Two qubits with XY exchange, and two modes with transverse coupling

With Pauli matrices X, Y, Z and untruncated oscillators a and b, in units of a's quantum,
H = 0.5(Z₁ + Z₂) − 0.25(X₁X₂ + Y₁Y₂) + a†a + 2b†b + 0.3X₂(a + a†) + 0.6(X₁ + X₂)(b + b†).
Bound the ground energy E from below, by sums of squares and by constraints on the ground state's moments.

Bounds are rounded outwards (lower ones down, upper ones up). Gaps and percentages come from the printed numbers, unless stated otherwise.

H is real and commutes with Z₁Z₂(−1)^(a†a + b†b). A Ritz state with up to 8 quanta gives E ≤ −1.43635445, which is S ≈ 0.436 below the uncoupled level at −1.000. Dropping the squares A†A with A = 0.3X₂ + a and 2A†A with A = 0.3(X₁ + X₂) + b leaves −0.45 + 0.5(Z₁ + Z₂) − 0.61X₁X₂ − 0.25Y₁Y₂, so E ≥ −1.5129, a gap of 0.18 S.

Any other squares A†A may be dropped too, if what remains acts on the qubits alone. Letting A combine a, a†, b, b† and qubit operators of the same symmetry gives −1.4419, closing 93% of that gap. Further terms in A, the best pair first, with the runners-up in brackets:
X₁X₂a and X₁X₂a†: −1.4394, 96% closed (in their place, the pair with Z₁Z₂a would reach about −1.4397 and that with Z₂a −1.4397).
Z₁b and Z₁b†: −1.4377, 98% closed (in their place, the pair with X₁X₂b would reach about −1.4382 and that with Z₂b −1.4383).

Pruned and rounded, such a certificate is H = R + Σ Qᵢⱼvᵢ†vⱼ, with Q positive semidefinite and given by its lower triangle:
v = (X₁, iY₁, X₂, iY₂, iY₁Z₂, Z₁X₂, a, a†, b, b†, X₁X₂a),
Q = [0.289; −0.135, 0.213; 0.09, −0.092, 0.506; 0.058, 0.003, −0.2, 0.118; −0.029, 0.058, −0.052, 0.017, 0.019; 0.029, −0.138, 0.107, −0.048, −0.044, 0.117; 0.022, −0.003, 0.243, −0.036, −0.006, −0.018, 0.986; −0.022, −0.003, 0.057, −0.036, −0.006, 0.018, 0, 0.013; 0.591, −0.061, 0.515, −0.04, −0.022, −0.057, −0.013, −0.004, 1.968; 0.009, −0.061, 0.085, −0.04, −0.022, 0.057, 0.004, 0.013, 0, 0.032; 0, 0, 0, 0, 0, 0, 0, 0, 0, 0, 0.001].
Expanding reproduces H's terms with oscillators, for example:
X₂a: 0.243 + 0.057 = 0.3
X₁b: 0.591 + 0.009 = 0.6
X₂b: 0.515 + 0.085 = 0.6
a†a: 0.986 + 0.013 + 0.001 = 1
b†b: 1.968 + 0.032 = 2
X₁a: 0.022 − 0.022 = 0
iY₁a: 0.003 − 0.003 = 0
iY₂a: 0.036 − 0.036 = 0
iY₁b: 0.061 − 0.061 = 0
iY₂b: 0.04 − 0.04 = 0
What remains is R = −1.307 + 0.016(Z₁ − Z₂) − 0.154(X₁X₂ + Z₁Z₂) − 0.152Y₁Y₂, whose lowest eigenvalue gives E ≥ −1.463. This short version closes 65% of the first gap.

Allowing every A that is linear in the oscillators is the same as minimizing ⟨H⟩ over moments of degree 2 with all ⟨A†A⟩ ≥ 0, and gives −1.436438. An eigenstate also has ⟨[H, O]⟩ = 0, which that optimum violates. Of the most violated cases, these four gain most, with shares from unrounded bounds:
[H, X₁Z₂b] = −0.6Z₂ − 0.6iX₁Y₂ + 0.5iY₂b − 2X₁Z₂b + iY₁Z₂b − 0.6i(X₁Y₂ab + X₁Y₂a†b) − 1.2i(X₁Y₂b² + X₁Y₂b†b) has the mean 0.0021. Imposed alone, it closes 1.4% of what is left.
[H, Z₁X₂b] = −0.6Z₁ − 0.6iY₁X₂ + 0.5iY₁b − 2Z₁X₂b + iZ₁Y₂b − 1.2i(Y₁X₂b² + Y₁X₂b†b) has the mean −0.0018. Imposed alone, it closes 1.1% of what is left.
[H, X₁X₂a²] = −0.6X₁a − 2X₁X₂a² + i(X₁Y₂a² + Y₁X₂a²) has the mean 0.0020. Imposed alone, it closes under 1% of what is left.
[H, iY₁b] = −0.6Z₁ − 0.6iY₁X₂ + X₁b − 2iY₁b + 0.5Z₁X₂b − 1.2(Z₁b² + Z₁b†b) has the mean 0.0020. Imposed alone, it closes under 1% of what is left.
A ground state has ⟨O†[H, O]⟩ ≥ 0 as well, since O cannot lower its energy. The cases that limit the fourth moments are
O = a²: ⟨0.6X₂a†²a + 2a†²a²⟩ ≤ 0.
O = ab: ⟨0.6(X₁a†b†a + X₂a†b†a) + 0.3X₂a†b†b + 3a†b†ab⟩ ≤ 0.
O = b²: ⟨1.2(X₁b†²b + X₂b†²b) + 4b†²b²⟩ ≤ 0.

In the table O runs over the products whose commutator fits the degree, and ⟨Oᵢ†[H, Oⱼ]⟩ is a positive matrix. A row keeps the bound from a subset of its constraints if that came out higher.
constraints | moments | lower bound | gap/S | time
degree 2: squares | 65 | −1.436438 | 1.9e-4 | 20 ms
and [H, O] | 65 | −1.436401 | 1.1e-4 | 20 ms
and O†[H, O] | 65 | −1.436398 | 1.0e-4 | 70 ms
degree 4: squares alone | 291 | −1.436438 | 1.9e-4 | 0.2 s
and O†[H, O] for O = a², ab, b² | 291 | −1.4363563 | 4.2e-6 | 0.2 s
and [H, O] | 291 | −1.43635538 | 2.1e-6 | 0.3 s
and O†[H, O] | 291 | −1.43635538* | 2.1e-6 | 1 s
*Proved, but the solver was too inaccurate to tell whether these constraints give more.
Squares of degree 4 alone gain nothing, as their quartic terms cannot cancel. The solver's residuals are bounded with the ground state's ‖aᵏψ‖ ≤ 0.3ᵏ and ‖bᵏψ‖ ≤ 0.6ᵏ, which follow from taking those powers for O. Maximizing ⟨H⟩ under the last row's constraints gives E ≤ −1.4363524 with no trial state.

With ⟨H⟩ held below the Ritz bound, the sixth row encloses these moments of the equal mixture of ground states:
moment | first row's optimum (uncertified) | proved
⟨Z₁⟩ | −0.767 | [−0.7675, −0.7674]
⟨Z₂⟩ | −0.725 | [−0.7254, −0.7253]
⟨X₁X₂⟩ | 0.469 | [0.4690, 0.4691]
⟨Y₁Y₂⟩ | −0.100 | [−0.1007, −0.1006]
⟨X₂a⟩ | −0.215 | [−0.2146, −0.2145]
⟨X₁b⟩ | −0.397 | [−0.3962, −0.3961]
⟨X₂b⟩ | −0.401 | [−0.4006, −0.4005]
⟨a²⟩ | 0.064 | [0.0643, 0.0644]
⟨a†a⟩ | 0.051 | [0.0507, 0.0508]